Contact forces on a line: energy bounds for AAB, AAAB, AAAAB and AAAAAB with masses 2 : 1

Particles on a continuous line, at zero total momentum, have H = Σpᵢ²/2mᵢ − Σgᵢⱼ δ(xᵢ − xⱼ), with ħ = 1, masses m_A = 2 and m_B = 1, and couplings g_AA = 3 and g_AB = 4. Like particles are bosons. Bound the bottom E of the spectrum of AAB, AAAB, AAAAB and AAAAAB, and test its stability.

Bounds given as decimals are rounded outwards (lower ones down, upper ones up), and decimal values of ε down. Percentages come from the printed numbers.

Pairs. If the kinetic energy is shared out as Σaᵢⱼpᵢⱼ², with pᵢⱼ conjugate to xᵢ − xⱼ, each attractive pair contributes at least −g²/4a. With μ the reduced mass, the naive a = 1/[2μ(N − 1)], for N particles, drops the pairs' overall motion, and Hall and Post's a = (mᵢ + mⱼ)/(2μΣm) does not. Their optimized version also mixes spectators' momenta into each pᵢⱼ (particles are numbered alphabetically). Percentages are gaps to the best upper bound, relative to its size.
For AAB, the attractive pairs AA and AB get a = (1/4, 3/8) and E ≥ −9 + 2 × (−32/3) = −91/3 (49%), or a = (2/5, 9/20) and E ≥ −45/8 + 2 × (−80/9) = −1685/72 (15%). With p₁₂ = (p₁ − p₂)/2 and p₁₃ = (p₁ − p₃)/2 + (1/10)p₂, the shares can be a = (0.34375, 0.48828), rounded down, and E ≥ −22.93 (13%).
For AAAB, the attractive pairs AA and AB get a = (1/6, 1/4) and E ≥ 3 × (−27/2) + 3 × (−16) = −177/2 (79%), or a = (2/7, 9/28) and E ≥ 3 × (−63/8) + 3 × (−112/9) = −1463/24 (23%). With p₁₂ = (p₁ − p₂)/2 and p₁₄ = (p₁ − p₄)/2 + (1/12)(p₂ + p₃), the shares can be a = (0.24704, 0.37278), rounded down, and E ≥ −59.52 (20%).
For AAAAB, the attractive pairs AA and AB get a = (1/8, 3/16) and E ≥ 6 × (−18) + 4 × (−64/3) = −580/3 (99%), or a = (2/9, 1/4) and E ≥ 6 × (−81/8) + 4 × (−16) = −499/4 (28%). With p₁₂ = (p₁ − p₂)/2 and p₁₅ = (p₁ − p₅)/2 + (1/12)(p₂ + p₃ + p₄), the shares can be a = (0.19834, 0.29752), rounded down, and E ≥ −121.85 (25%).
For AAAAAB, the attractive pairs AA and AB get a = (1/10, 3/20) and E ≥ 10 × (−45/2) + 5 × (−80/3) = −1075/3 (113%), or a = (2/11, 9/44) and E ≥ 10 × (−99/8) + 5 × (−176/9) = −7975/36 (32%). With p₁₂ = (p₁ − p₂)/2 and p₁₆ = (p₁ − p₆)/2 + (1/12)(p₂ + p₃ + p₄ + p₅), the shares can be a = (0.1656, 0.2475), rounded down, and E ≥ −216.7 (29%).

Orderings. Cut space into the orderings of the particles, and split each contact's g into shares y and y′ for the two orderings that meet there. In one ordering, give the particles numbers u that step up by y from left to right. Completing the squares |∂ᵢΨ + 2mᵢuᵢΨ|², with Σmu shifted to 0, absorbs those shares and leaves the energy ε = −2[Σmu² − (Σmu)²/Σm], so E ≥ min ε. One choice is y = g/2. Another is Barta's, 2mᵢuᵢ = −∂ᵢ ln ψ for ψ = exp(−Σκᵢⱼ|xᵢ − xⱼ|) with κ = μg, and then ε is ψ's local energy. Mirror images are counted together.
For AAB, κ = 3 (AA) and 8/3 (AB).
ordering | ε for y = g/2 | 2mu from ψ | its ε
AAB | −83/5 | −17/3, 1/3, 16/3 | −401/18
ABA | −32 | −17/3, 0, 17/3 | −289/18
Halving is limited by ABA, where u = (0, 2, 4) and E ≥ −2[36 − 10²/5] = −32 (57%). Barta's choice is limited by AAB, and gives E ≥ −401/18 (9.5%).
For AAAB, κ = 3 (AA) and 8/3 (AB).
ordering | ε for y = g/2 | 2mu from ψ | its ε
AAAB | −39 | −26/3, −8/3, 10/3, 8 | −166/3
AABA | −67 | −26/3, −8/3, 8/3, 26/3 | −386/9
Halving is limited by AABA, where u = (0, 3/2, 7/2, 11/2) and E ≥ −2[309/4 − (35/2)²/7] = −67 (35%). Barta's choice is limited by AAAB, and gives E ≥ −166/3 (12%).
For AAAAB, κ = 3 (AA) and 8/3 (AB).
ordering | ε for y = g/2 | 2mu from ψ | its ε
AAAAB | −694/9 | −35/3, −17/3, 1/3, 19/3, 32/3 | −109
AAABA | −1051/9 | −35/3, −17/3, 1/3, 16/3, 35/3 | −271/3
AABAA | −130 | −35/3, −17/3, 0, 17/3, 35/3 | −757/9
Halving is limited by AABAA, where u = (0, 3/2, 7/2, 11/2, 7) and E ≥ −2[701/4 − (63/2)²/9] = −130 (34%). Barta's choice is limited by AAAAB, and gives E ≥ −109 (12%).
For AAAAAB, κ = 3 (AA) and 8/3 (AB).
ordering | ε for y = g/2 | 2mu from ψ | its ε
AAAAAB | −1490/11 | −44/3, −26/3, −8/3, 10/3, 28/3, 40/3 | −1690/9
AAAABA | −2050/11 | −44/3, −26/3, −8/3, 10/3, 8, 44/3 | −1466/9
AAABAA | −2330/11 | −44/3, −26/3, −8/3, 8/3, 26/3, 44/3 | −1354/9
Halving is limited by AAABAA, where u = (0, 3/2, 3, 5, 7, 17/2) and E ≥ −2[290 − 45²/11] = −2330/11 (26%). Barta's choice is limited by AAAAAB, and gives E ≥ −1690/9 (12%).

Best shares. Maximizing min ε, with y + y′ ≥ g at each contact, is a convex problem, whose solution is rounded here. The last column compares its multipliers with the orderings' probabilities in the best one-term trial state, each rounded so that they add up to 1. For AAB:
ordering | y | ε | probability
AAB | 1.5, 2.403 | −20.41 | 0.717 / 0.695
ABA | 1.597, 1.597 | −20.41 | 0.283 / 0.305
So E ≥ −20.41, and with six decimals in y, E ≥ −20.406 (0.29%, 0.05 s).
For AAAB:
ordering | y | ε | probability
AAAB | 1.5, 1.5, 2.8 | −49.70 | 0.569 / 0.543
AABA | 1.5, 2, 1.2 | −49.63 | 0.431 / 0.457
So E ≥ −49.70, and with six decimals in y, E ≥ −49.67 (0.30%, 0.01 s).
For AAAAB:
ordering | y | ε | probability
AAAAB | 1.5, 1.5, 1.5, 3.19 | −97.62 | 0.476 / 0.452
AAABA | 1.5, 1.5, 2.397, 0.81 | −97.63 | 0.356 / 0.372
AABAA | 1.5, 1.603, 1.603, 1.5 | −97.59 | 0.168 / 0.176
So E ≥ −97.63, and with six decimals in y, E ≥ −97.62 (0.26%, 0.02 s).
For AAAAAB:
ordering | y | ε | probability
AAAAAB | 1.5, 1.5, 1.5, 1.5, 3.58 | −168.8 | 0.411 / 0.395
AAAABA | 1.5, 1.5, 1.5, 2.79, 0.42 | −168.8 | 0.307 / 0.316
AAABAA | 1.5, 1.5, 2, 1.21, 1.5 | −168.8 | 0.282 / 0.289
So E ≥ −168.8, and with six decimals in y, E ≥ −168.74 (0.20%, 0.02 s).

Upper bounds. The state exp(−Σ c × gap between neighbours) is continuous if each rate c depends only on the two groups that the gap separates, and an ordering then has weight Π1/c, as does its mirror image.
For AAB, ψ has c = 17/3 (A|AB) and 16/3 (B|AA), and the weighted mean of its ε gives E ≤ −20.28. Rates (5.8, 5.1) give −20.329, and a sum of six such terms gives −20.346 (0.2 s).
For AAAB, ψ has c = 26/3 (A|AAB), 8 (B|AAA) and 34/3 (AA|AB), and the weighted mean of its ε gives E ≤ −1234/25. Rates (8.9, 7.5, 11) give −49.39, and a sum of six such terms gives −49.52 (1.3 s).
For AAAAB, ψ has c = 35/3 (A|AAAB), 32/3 (B|AAAA), 52/3 (AA|AAB) and 17 (AB|AAA), and the weighted mean of its ε gives E ≤ −7279/75. Rates (12, 9.9, 18, 17) give −97.28, and a sum of six such terms gives −97.37 (0.9 s).
For AAAAAB, ψ has c = 44/3 (A|AAAAB), 40/3 (B|AAAAA), 70/3 (AA|AAAB), 68/3 (AB|AAAA) and 26 (AAA|AAB), and the weighted mean of its ε gives E ≤ −2518/15. Rates (15, 12, 24, 22, 26) give −168.22, and a sum of six such terms gives −168.40 (2.4 s).

Result. The same method bounds the fragments, whose energies are the break-up thresholds. For AAB, −20.406 ≤ E ≤ −20.346. The thresholds obey E(AB) ≥ −16/3 and E(AA) ≥ −9/2, so AAB is stable by at least 15. For AAAB, −49.67 ≤ E ≤ −49.52. The thresholds obey E(AAB) ≥ −20.41, E(AAA) ≥ −18.00 and E(AB) + E(AA) ≥ −9.84, so AAAB is stable by at least 29. For AAAAB, −97.62 ≤ E ≤ −97.37. The thresholds obey E(AAAB) ≥ −49.67, E(AAAA) ≥ −45.00, E(AAB) + E(AA) ≥ −24.91 and E(AAA) + E(AB) ≥ −23.34, so AAAAB is stable by at least 47. For AAAAAB, −168.74 ≤ E ≤ −168.40. The thresholds obey E(AAAAB) ≥ −97.62, E(AAAAA) ≥ −90.00, E(AAAB) + E(AA) ≥ −54.17 and E(AAAA) + E(AB) ≥ −50.34, and the rest are no lower than the last, so AAAAAB is stable by at least 70.